A moment hierarchy for spins 1 on a polyhedron of 6 triangles, 6 quadrilaterals and 6 pentagons

All 20 sites have spin s = 1. H = Σ J Sᵢ·Sⱼ over 36 bonds:
J = 1 on the path 1–2–…–20, 1–3, 1–9, 2–16, 2–20, 3–5, 4–16, 5–9, 6–15, 7–11, 7–13, 8–11, 10–12, 10–20, 13–19, 14–18, 15–18, 17–19
It has 3.5×10⁹ states and 6 site symmetries. Enclose its ground-state energy E₀.

Bounds are rounded outwards (lower ones down, upper ones up). Gaps and percentages come from the printed bounds.

Luttinger–Tisza. As a matrix, J + diag(μ) ⪰ 0 for μ = 1.53 on {1,4,8,12,14,17}, 2.54 on {2,5,7,10,15,19}, 2.9 on {3,11,18}, 2.49 on {6,20} and 3.88 on {9,13,16}. Then H + ½Σ μSᵢ² is a sum of squares, and E₀ ≥ −½Σ μ s(s+1) = −½(6×1.53×2 + 6×2.54×2 + 3×2.9×2 + 2×2.49×2 + 3×3.88×2) ≥ −49.740. With s² instead, unentangled states have ⟨H⟩ ≥ −24.870.

Or split H into solvable pieces and their symmetry images, and add up the minima. S(A) sums the spins on the sites A:
  S₉·S(1,5,8,10) ≥ −1×(4 + 1) = −5; likewise S₁₃·S(7,12,14,19) and S₁₆·S(2,4,15,17)
  S₆·S(5,7,15) ≥ −1×(3 + 1) = −4; likewise S₂₀·S(2,10,19)
  0.5 S(1,2,3)² ≥ 0; likewise S(3,4,5)², S(7,8,11)², S(10,11,12)², S(14,15,18)² and S(17,18,19)²
Subtract the squares' s(s+1) terms, 9×2 = 18. So E₀ ≥ −3×5 − 2×4 − 18 = −41. Luttinger–Tisza's optimum would make S₉·S(1,5,8,10) ≈ −7.8, below its minimum.

From above, couple spins of sizes a and b to c (a ⊗ b → c), step by step. In a coupled state Sᵢ acts as gᵢS(A) (projection theorem), with g = 1 at first. Joining A to B adds the energy K times the product S(A)·S(B), where K = Σ J gᵢgⱼ over the bonds between them:
  Align S(1,5,8,10) to 4: g = 1/4.
  Align S(2,4,15,17) to 4: g = 1/4.
  Align S(6,11,18,20) to 4: g = 1/4.
  Align S(7,12,14,19) to 4: g = 1/4.
  S(1,5,8,10) with S₉, 4 ⊗ 1 → 3: product (12 − 20 − 2)/2 = −5, K = 4×1×(1/4) = 1, energy −5; g scales by (20 − 5)/12 = 5/4 and −1/4.
  S(7,12,14,19) with S₁₃, 4 ⊗ 1 → 3: product (12 − 20 − 2)/2 = −5, K = 4×1×(1/4) = 1, energy −5; g scales by (20 − 5)/12 = 5/4 and −1/4.
  S(2,4,15,17) with S₁₆, 4 ⊗ 1 → 3: product (12 − 20 − 2)/2 = −5, K = 4×1×(1/4) = 1, energy −5; g scales by (20 − 5)/12 = 5/4 and −1/4.
  S(1,5,8,9,10) with S(2,4,15,16,17), 3 ⊗ 3 → 6: product (42 − 12 − 12)/2 = 9, K = 2×1×(5/16)×(5/16) = 25/128, energy 225/128; g scales by 1/2 and 1/2.
  S(1,2,4,5,8,9,10,15,16,17) with S₃, 6 ⊗ 1 → 5: product (30 − 42 − 2)/2 = −7, K = 4×1×(5/32) = 0.625, energy −4.375; g scales by (42 − 7)/30 = 7/6 and −1/6.
  S(1…5,8,9,10,15,16,17) with S(7,12,13,14,19), 5 ⊗ 3 → 7: product (56 − 30 − 12)/2 = 7, K = 4×1×(35/192)×(5/16) = 175/768, energy 1225/768; g scales by (30 + 7)/56 = 37/56 and 19/56.
  S(1…5,7,8,9,10,12…17,19) with S(6,11,18,20), 7 ⊗ 4 → 3: product (12 − 56 − 20)/2 = −32, K = 8×1×(185/1536)×(1/4) + 6×1×(95/896)×(1/4) = 1075/2688, energy −1075/84.
So E₀ ≤ −3×5 + 225/128 − 4.375 + 1225/768 − 1075/84 < −28.819, with S = 3.

Matrix-product states of spin 1 keeping 10, 30, 100 and 300 multiplets (29 s) certify E₀ ≤ −30.625, −31.565, −31.959 and −32.039. From below, minimize ⟨H⟩ over moments that obey ⟨O†O⟩ ≥ 0 for O in a growing span of operators, and two commutator conditions that any ground state meets. Quadratics are Sᵢ·Sⱼ, Sᵢ×Sⱼ and the symmetric traceless tensors SᵢᵃSⱼᵇ (also with i = j). Gaps are relative to the best trial energy, −32.039:
  the identity and the 20 spins, which is Luttinger–Tisza with the best μ (37 moments, <0.1 s): E₀ ≥ −49.714, gap 55%
  + quadratics on the 36 bonds (482 moments, 0.2 s): E₀ ≥ −34.719, gap 8.4%
  + ⟨[H, Sᵢ·Sⱼ×Sₖ]⟩ = 0 on connected sites, where it needs no new moments (482 moments, 0.2 s): no gain at this precision
  + ⟨[O†, [H, O]]⟩ ≥ 0 on bonds (495 moments, 0.4 s): no gain at this precision
So −1.7360 ≤ E₀/20 ≤ −1.6019. Entanglement gains at least −24.87 + 32.039 = 7.169, and the enclosure's width, 2.68, is 37% of that.

The quadratics gain 14.995 in reaching −34.719. That bound falls to −37.239 (17% of the gain lost) without Sᵢ·Sⱼ, falls to −46.691 (80% of the gain lost) without Sᵢ×Sⱼ and barely changes without the tensors.

Uncertified mean ⟨Sᵢ·Sⱼ⟩ in the last relaxation (trial state in brackets), for 51 of the 190 pairs:
  distance 1: −0.536 (−0.206) on 6 pairs like 1–2, −0.908 (−0.820) on 6 pairs like 1–3, −1.286 (−1.216) on 6 pairs like 1–9, −0.837 (−0.949) on 6 pairs like 2–3, −1.093 (−1.095) on 6 pairs like 2–16, −1.127 (−1.054) on 6 pairs like 2–20
  distance 2: −0.207 (−0.387) on 3 pairs like 1–4
  distance 3: −0.352 (−0.450) on 6 pairs like 1–6
  distance 4: 0.145 (−0.055) on 6 pairs like 1–13
The pieces' gap of 28% arises as the trial state's unrounded correlations give S₉·S(1,5,8,10) ≈ −4.62 against −5, S₆·S(5,7,15) ≈ −3.16 against −4 and 0.5 S(1,2,3)² ≈ 1.0 against 0.

With ⟨H⟩ at most the trial energy, quadratics and commutators certify that in any ground state ⟨Sᵢ·Sⱼ⟩, averaged over the 6 pairs like 1–2, is in [−1.416, 0.94], which leaves its sign open. Likewise S(S+1) ≤ 51.8, so the total spin is at most 6.